Bounds from closed walks for the mass-imbalanced Hubbard model on the tetragonal lattice at n = 1

Spin-½ electrons move on an infinite three-dimensional lattice. The bond vectors, in the lattice basis, are of two types:
  α (in the layers): (1,0,0), (0,1,0), with t↑ = 1, t↓ = 0.8
  β (between layers): (0,0,1), with t↑ = 0.3, t↓ = 0.24
Each site has six bonds.

  H = Σ_bonds [−t↑ T↑_ij − t↓ T↓_ij] + Σ_sites U d_i,

with T↑_ij = c†_i↑ c_j↑ + h.c., T↓_ij = c†_i↓ c_j↓ + h.c., n_i = n_i↑ + n_i↓ and d_i = n_i↑ n_i↓. Here U = 2. There is n = 1 electron per site, with any magnetization, and e is the ground-state energy per site. What do closed walks prove about e and ⟨d⟩?

Bounds are rounded outwards (lower ones down, upper ones up). Gaps come from the printed bounds.

The Langer–Mattis bound. The lattice is bipartite, so averaging over particle–hole conjugation makes every ⟨n_iσ⟩ = ½. Then b_iσ = (2n_i,−σ − 1)c_iσ has {b, b†} = 1 and ⟨{c, b†}⟩ = 0, so c and b obey Pauli's principle as two orbitals would. Since d = (c†b + b†c)/4 + n_σ/2, H is quadratic in them apart from U/4 per site, and a level ε of the spin-up hopping matrix gives the block [[ε, 5/18], [5/18, 0]] for spin up and 0.8 times that for spin down, with U shared in the ratio of the hoppings. Filling the negative levels gives
  e ≥ 0.5 − avg √(0.81ε² + 0.25),
where avg is the mean over that matrix's spectrum. The Fermi sea of the mean hopping in a staggered magnetic field ±Δ has ⟨d_i⟩ = ¼ − m_i², m_i being its staggered shift of ⟨n_i↑⟩. With |U|m² ≥ 2Δm − Δ²/|U|,
  e ≤ 0.5 + Δ²/2 − avg √(0.81ε² + Δ²).

The band is ε = −2 cos k₁ − 2 cos k₂ − 0.6 cos k₃. Let w count the walks of j steps to each site, weighted by the product of their t. Then Σw², averaged over the start, is M_2j = avg ε^2j.
  From the origin, by j:
    1: 1 on (−1,0,0), (0,−1,0), (0,1,0), (1,0,0); 0.3 on (0,0,−1), (0,0,1). Σw² = 4.18.
    2: 4.18 on (0,0,0); 2 on (−1,−1,0), (−1,1,0), (1,−1,0), (1,1,0); 1 on (−2,0,0), (0,−2,0), (0,2,0), (2,0,0); 0.6 on (−1,0,−1), (−1,0,1), (0,−1,−1), (0,−1,1), (0,1,−1), (0,1,1), (1,0,−1), (1,0,1); 0.09 on (0,0,−2), (0,0,2). Σw² = 40.3686.
    3: 9.54 on 4 sites; 3.681 on (0,0,−1), (0,0,1); 3 on 8 sites; 1.8 on 8 sites; 1 on 4 sites; 0.9 on 8 sites; 0.27 on 8 sites; 0.027 on (0,0,−3), (0,0,3). Σw² = 500.13058.
    4: 40.3686 on (0,0,0); 26.16 on 4 sites; 17.08 on 4 sites; 11.124 on 8 sites; 6 on 4 sites; 4 on 8 sites; 3.6 on 16 sites; 2.1924 on (0,0,−2), (0,0,2); 1.2 on 8 sites; 1.08 on 8 sites; 1 on 4 sites; 0.54 on 8 sites; 0.108 on 8 sites; 0.0081 on (0,0,−4), (0,0,4). Σw² ≈ 7040.1.
    5: 116.443 on 4 sites; 57.2643 on (0,0,−1), (0,0,1); 55.4 on 8 sites; 37.62 on 8 sites; 26.8 on 4 sites; 24.81 on 8 sites; 10 on 8 sites; 9 on 8 sites; 8.262 on 8 sites; 6 on 16 sites; 5 on 8 sites; 2.7 on 16 sites; 1.5 on 8 sites; 1.09215 on (0,0,−3), (0,0,3); 1 on 4 sites; 0.9 on 8 sites; 0.54 on 8 sites; 0.27 on 8 sites; 0.0405 on 8 sites; 0.00243 on (0,0,−5), (0,0,5). Σw² ≈ 107390.
Carried on to j = 6, this gives M_2 = 4.18, M_4 = 40.3686, M_6 = 500.13058, M_8 ≈ 7040.1, M_10 ≈ 107390 and M_12 ≈ 1731600. Numbers marked ≈ are rounded from exact fractions, which the later steps use.

In x = ε², the square root has negative even derivatives and positive odd ones. So Gauss's quadrature overestimates its mean, and Radau's, with an extra node at x = 0, underestimates it.
  One Gauss node, at M_2: e ≥ 0.5 − √(0.81 × 4.18 + 0.25) ≥ −1.4068.
  One Radau node, at M_4/M_2 ≈ 9.6576 with weight M_2²/M_4 ≈ 0.43282, and Δ = 0.7: 0.5 + 0.245 − (0.56718) × 0.7 − (0.43282)√(0.81 × 9.6576 + 0.49) gives e ≤ −0.8999.
More nodes are zeros of the orthogonal polynomials P_(j+1) = εP_j − a_j P_(j−1), with a_j = 4.18, 114481/20900, ≈4.8160, ≈5.5691, ≈5.2957, ≈5.2866. An equation with ≈ has rounded coefficients, and the nodes solve the exact one. Each sum is of weight × square root, and its bound is certified from unrounded values.
  Gauss, to M_6: x² − 14.474x + 20.131 ≈ 0 at 1.55875 and 12.91483; 0.76918 × 1.22987 + 0.23082 × 3.27277 ≈ 1.70141, so e ≥ −1.2015.
  Radau, to M_8, Δ = 0.56: x² − 20.043x + 73.914 ≈ 0 at 4.87230 and 15.17032; 0.41270 × 0.56000 + 0.45926 × 2.06402 + 0.12804 × 3.54987 ≈ 1.63356, so e ≤ −0.9767.
  Gauss, to M_10: x³ − 25.338x² + 150.56x − 106.61 ≈ 0 at 0.81669, 7.81196 and 16.70964; 0.61527 × 0.95473 + 0.30920 × 2.56470 + 0.07553 × 3.71279 ≈ 1.66085, so e ≥ −1.1609.
  Radau, to M_12, Δ = 0.5: x³ − 30.625x² + 256.52x − 497.36 ≈ 0 at 2.77485, 10.09526 and 17.75477; 0.32424 × 0.50000 + 0.41107 × 1.58039 + 0.21674 × 2.90296 + 0.04795 × 3.82510 ≈ 1.62437, so e ≤ −0.9993.
Walks of 16 steps give −1.1480 ≤ e ≤ −1.0081, and of 24 steps give −1.1409 ≤ e ≤ −1.0141, and of 32 steps give −1.1395 ≤ e ≤ −1.0158, in 0.2 s. By Radau's rule the lower formula is at most −1.1386.

Anderson's bound instead spreads one cell of H − μN over equivalent terms of an operator h on the sites 011 101 110 111 121 211, numbered from 1, and takes its lowest level over all particle numbers. Sites are named by position, so 100 is the site at (1,0,0). The best weights, at μ = 1, round to
  h = −1.6(T↓_14 + T↓_24 + T↓_45 + T↓_46)/4 − 0.24 T↓_34 − 2(T↑_14 + T↑_24 + T↑_45 + T↑_46)/4 − 0.3 T↑_34 + 2 d_4 − n_4.
With 0, 1, 2, … electrons the lowest levels are about 0.00, −1.66, −2.445, −2.445, −2.445, −2.445, −2.445, −2.445, −2.445, −2.445, −2.445, −1.66, 0.00. The proved minimum gives e ≥ −2.4447 + 1 = −1.4447.
Below, U varies, and the best bounds' gap is relative to |upper bound|.
U | Langer–Mattis | cluster | upper bound | gap
0.5 | −1.3947 | −1.7585 | −1.3605 | 2.5%
1 | −1.2971 | −1.6459 | −1.2410 | 4.5%
2 | −1.1395 | −1.4447 | −1.0158 | 12%
4 | −0.9125 | −1.1288 | −0.6921 | 32%
8 | −0.6380 | −0.7362 | −0.3975 | 61%
The cluster is better in no row. At large U the two formulas tend to −6.7716/|U| and −3.3858/|U|.

Thus, at U = 2, −1.1395 ≤ e ≤ −1.0158. The lower bound comes from walks of 32 steps, by a separate certificate that is not shown. Since e is concave in U with slope ⟨d⟩, the chord to U = 8 gives ⟨d⟩ ≥ (−0.6380 + 1.0158)/6 ≥ 0.062, and that to U = 0 gives ⟨d⟩ ≤ (−1.0158 + 1.5099)/2 ≤ 0.248. The bound −1.5099 at U = 0 is from the same Gauss rule. Uncertified, the 32-step lower bound's slope is 0.139.